Free energy of the spin-½ Heisenberg antiferromagnet in a field on the edge-decorated diamond lattice at T = 3

The infinite edge-decorated diamond lattice has sites A to F in each cell (x,y,z). The bonds are A–B, A–F(0,0,−1), B–C, B–D, B–E(−1,0,0), C–F(0,−1,0), D–F, E–F and their translates, where a bare letter means cell 0. Each site has Pauli matrices σ = (X, Y, Z), and H is the sum of σᵢ·σⱼ over bonds and −4 Zᵢ over sites. Bound f = −T ln tr e^(−H/T) per site.

Bounds are rounded outwards (lower ones down, upper ones up). Gaps and their scale Δ come from the printed numbers, and Δ is rounded up.

Cover the lattice with copies of a tile of N sites. The product of their Gibbs states gives Nf ≤ −T ln tr e^(−H_tile/T) + ⟨cut bonds⟩ (Gibbs–Bogoliubov). For a lower bound, put bonds related by H's symmetries in one class, and divide each coupling in the tile by the share of its class that the tiles keep. H is then the mean of that tiling's symmetric images, and as f is concave in H, Nf is at least the scaled tile's free energy.

The tile 1 = A, 2 = B, 3 = C, 4 = D, 5 = E, 6 = F has these levels, with Sᶻ = ΣZᵢ/2.
total spin 0: the characteristic polynomial has the factor E³ + 9E² − E − 89, and the levels are −7.585, −3 − 2√3, −4.205, −3 + 2√3, 2.790
total spin 1: the characteristic polynomial has the factor E⁵ + 7E⁴ − 26E³ − 86E² + 89E + 207, and the levels are −8.751, −5, −1 − 2√2, −2.335, −1.458, −1, −1 + 2√2, 1.913, 3.632
total spin 2: the characteristic polynomial has the factor E³ − 3E² − 13E + 31, and the levels are −3.429, −1, 2.078, 3, 4.350
total spin 3: 5
These are without the field, which adds −8 Sᶻ.
With them unrounded, the trace is e^(6.48) + e^(19/3) + e^(17/3) + e^(5.58) + e^(4.64) + … ≈ 2410.2, and the cut bonds add 1.1627, so f ≤ −3.6999. Scaling 1–2, 2–3, 2–4, 4–6, 5–6 by 8/5 makes the trace e^(7.33) + e^(7.16) + e^(88/15) + 2e^(16/3) + e^(4.71) + … ≈ 4340.7, so f ≥ −4.1879.

These are the bounds from the most compact tiles found, with times that leave out that search.
N | bonds kept | f ≥ | f ≤ | time
6 | 5 of 8 | −4.1879 | −3.6999 | 0.04 s
12 | 11 of 16 | −4.1147 | −3.7403 | 4 s

Now order the sites by z, then y, then x, then letter. Give each a shield, a few earlier sites, and let h be its bonds to earlier sites plus its field. By strong subadditivity, f is at least the mean over sites of ⟨h⟩ − T[S(site and shield) − S(shield)]. Each term alone is at least −T ln λmax(R), where R is e^(−h/T) traced over the site.
A has the earlier neighbour F(0,0,−1), and R has eigenvalues 3.343, 6.075. Its shield then grows by E(−1,0,0), F(0,−1,0), F(1,−1,0).
B has the earlier neighbours A, E(−1,0,0), and R has eigenvalues 3.004, 4.057, 5.619, 9.005. Its shield then grows by F(0,−1,0), F(1,−1,0).
C has the earlier neighbours B, F(0,−1,0), and R has eigenvalues 3.004, 4.057, 5.619, 9.005.
D has the earlier neighbour B, and R has eigenvalues 3.343, 6.075. Its shield then grows by F(1,−1,0), F(0,1,−1), F(1,0,−1).
E has no earlier neighbour, and R = 4.057. Its shield then grows by D, F(1,−1,0), F(1,0,−1), F(0,1,−1).
F has the earlier neighbours E, D, and R has eigenvalues 3.004, 4.057, 5.619, 9.005. Its shield then grows by F(0,1,−1), F(−1,0,0).
So −(1/2) ln(6.075 × 9.005 × 9.005 × 6.075 × 4.057 × 9.005) gives f ≥ −5.81. The Markov entropy decomposition instead minimizes that mean over density matrices that agree wherever their images under H's symmetries overlap, with shields grown to k sites. Its gap to the best tiling's f ≤ −3.7403 is given relative to Δ = 1.86, the most that the best lower bound lets f lie below −T ln 2.
k | unknown averages | f ≥ | gap/Δ | time
1 | 14 | −3.9761 | 13% | 0.4 s
2 | 32 | −3.9654 | 12% | 0.6 s
3 | 114 | −3.9355 | 10% | 1 s
4 | 541 | −3.9354 | 10% | 5 s

These are some uncertified averages in the density matrices that attain those bounds, with a dash where none of them holds the sites.
average | k = 1 | k = 2 | k = 4
⟨XX⟩ on A, B | −0.300 | −0.287 | −0.266
⟨ZZ⟩ on A, B | −0.083 | −0.079 | −0.066
⟨Z⟩ on A | 0.696 | 0.698 | 0.702
⟨Z⟩ on B | 0.134 | 0.136 | 0.143
⟨ZZ⟩ on A, E(−1,0,0) | 0.502 | 0.495 | 0.502
⟨ZZ⟩ on F(0,0,−1), E(−1,0,0) | – | 0.090 | 0.097
⟨ZZ⟩ on B, F(0,−1,0) | 0.126 | 0.152 | 0.044
⟨ZZ⟩ on D, F(1,−1,0) | – | 0.095 | 0.100
⟨ZZ⟩ on B, F(1,−1,0) | – | 0.018 | 0.020

For comparison, the high-temperature series −T ln 2 − 10T⁻¹ + 20T⁻² + 3T⁻³ is no bound. It is set beside the bounds on f here.
T | k = 3 ≥ | tiles ≤ | series
12 | −9.021 | −8.967 | −9.010
6 | −5.360 | −5.255 | −5.256
3 | −3.936 | −3.740 | −3.079
3/2 | −3.545 | −3.227 | 2.071
3/4 | −3.472 | −3.054 | 28.813